Quantum Max Cut on a graph with 7 vertices and 13 edges

On 7 qubits, hᵢⱼ = (1 − SWAPᵢⱼ)/2 projects on a singlet. Bound the top eigenvalue λ of Σ hᵢⱼ over the 13 edges 1–2, 1–5, 1–7, 2–3, 2–7, 3–4, 3–5, 4–5, 4–6, 4–7, 5–6, 5–7, 6–7.

Bounds are rounded outwards (lower ones down, upper ones up). Percentages come from the printed bounds, and the share of λ that the matching achieves is rounded down.

Any state's score bounds λ from below. A maximum cut, {1,3,6,7} | {2,4,5}, misses 1–7, 4–5, 6–7, and scores 10/2 as a product state. Singlets on the matching 1–7, 2–3, 4–6 leave 1/4 on the other edges, and score 3 + 10/4 = 5.5.

From above, a star of d edges has Σh ≤ (d+1)/2, so the positive parts of 2⟨h⟩ − 1 form a fractional matching. Its dual, yᵢ + yⱼ ≥ 1 with y = 1/2 on every vertex, gives λ ≤ (13 + 3.5)/2 = 8.25.

Squares of Hermitian operators are nonnegative, and expand by h² = h and {hᵢⱼ, hᵢₖ} = (hᵢⱼ + hᵢₖ − hⱼₖ)/2.
  (2 − (h₁₂ + h₂₃ + h₂₇))² = 4 − 2(h₁₂ + h₂₃ + h₂₇) − 0.5(h₁₃ + h₁₇ + h₃₇), weight 53
  (10 − 5h₂₃ − 7h₃₄ − 3h₃₅)² = 100 − 50h₂₃ − 63h₃₄ − 33h₃₅ − 17.5h₂₄ − 7.5h₂₅ − 10.5h₄₅, weight 4
  (2 − (h₃₄ + h₄₅ + h₄₆ + h₄₇))² = 4 − 1.5(h₃₄ + h₄₅ + h₄₆ + h₄₇) − 0.5(h₃₅ + h₃₆ + h₃₇ + h₅₆ + h₅₇ + h₆₇), weight 18
  (9 − 4(h₁₅ + h₅₆ + h₅₇) − 2h₃₅ − 3h₄₅)² = 81 − 30(h₁₅ + h₅₆ + h₅₇) − 17h₃₅ − 24h₄₅ − 4(h₁₃ + h₃₆ + h₃₇) − 6(h₁₄ + h₄₆ + h₄₇) − 8(h₁₆ + h₁₇ + h₆₇) − 3h₃₄, weight 10
  (3 − 2(h₁₂ + h₁₇ + h₂₇))² = 9 − 6(h₁₂ + h₁₇ + h₂₇), weight 34
  (3 − 2(h₄₆ + h₄₇ + h₆₇))² = 9 − 6(h₄₆ + h₄₇ + h₆₇), weight 37
The weighted sum is ≥ 0, with constant 53×4 + 4×100 + 18×4 + 10×81 + 34×9 + 37×9 = 2133. Dropping non-edges, each coefficient of −h should reach 309:
  1–2: 53×2 + 34×6 = 310
  1–5: 10×30 = 300, short by 9
  1–7: 53×0.5 + 10×8 + 34×6 = 310.5
  2–3: 53×2 + 4×50 = 306, short by 3
  2–7: 53×2 + 34×6 = 310
  3–4: 4×63 + 18×1.5 + 10×3 = 309
  3–5: 4×33 + 18×0.5 + 10×17 = 311
  4–5: 4×10.5 + 18×1.5 + 10×24 = 309
  4–6: 18×1.5 + 10×6 + 37×6 = 309
  4–7: 18×1.5 + 10×6 + 37×6 = 309
  5–6: 18×0.5 + 10×30 = 309
  5–7: 18×0.5 + 10×30 = 309
  6–7: 18×0.5 + 10×8 + 37×6 = 311
Since h ≤ 1, λ ≤ (2133 + 12)/309 < 6.9418.

Diagonalization certifies 6.52205 ≤ λ ≤ 6.52206. Measured from the lower end, the stars are 26% off and these squares 6.4%. At level k of a hierarchy, a semidefinite program finds the best sum of squares of degree-k polynomials in Paulis or swaps:
  Pauli level 1 (21 moments): λ ≤ 8.6087, 32% off
  swap level 1 (126 moments): λ ≤ 6.6093, 1.3% off
  Pauli level 2 (126 moments): λ ≤ 6.5604, 0.59% off
  swap level 2 (231 moments, 2 s): λ ≤ 6.52206, <0.001% off

Uncertified ⟨h⟩ at swap level 1 (in brackets, the top eigenstate): 0.54 (0.56) on 1–2, 0.71 (0.70) on 1–5, 0.29 (0.15) on 1–7, 0.71 (0.68) on 2–3, 0.60 (0.67) on 2–7, 0.69 (0.65) on 3–4, 0.51 (0.55) on 3–5, 0.14 (0.09) on 4–5, 0.50 (0.50) on 4–6, 0.63 (0.75) on 4–7, 0.61 (0.63) on 5–6, 0.37 (0.46) on 5–7, 0.30 (0.13) on 6–7. The relaxation puts 7.659 on the 21 pairs within {1…7}, where a total spin ≥ 1/2 allows (7 − 1)(7 + 3)/8 = 7.5. That constraint alone gives 6.5624, closing 54% of the gap.

Total spin 7/2 scores 0. For each lower total spin S, the top eigenvalue, and its bound from swap level 1 with ⟨hS²⟩ = S(S+1)⟨h⟩ imposed:
  S = 5/2, irrep [6,1], dimension 7 − 1 = 6: 3.238; bound 3.238
  S = 3/2, irrep [5,2], dimension 21 − 7 = 14: 5.399; bound 5.423
  S = 1/2, irrep [4,3], dimension 35 − 21 = 14: 6.522; bound 6.561
Only S = 1/2 has a bound reaching λ.

By the printed squares alone, the matching achieves 5.5/6.9418 ≥ 79.2% of λ.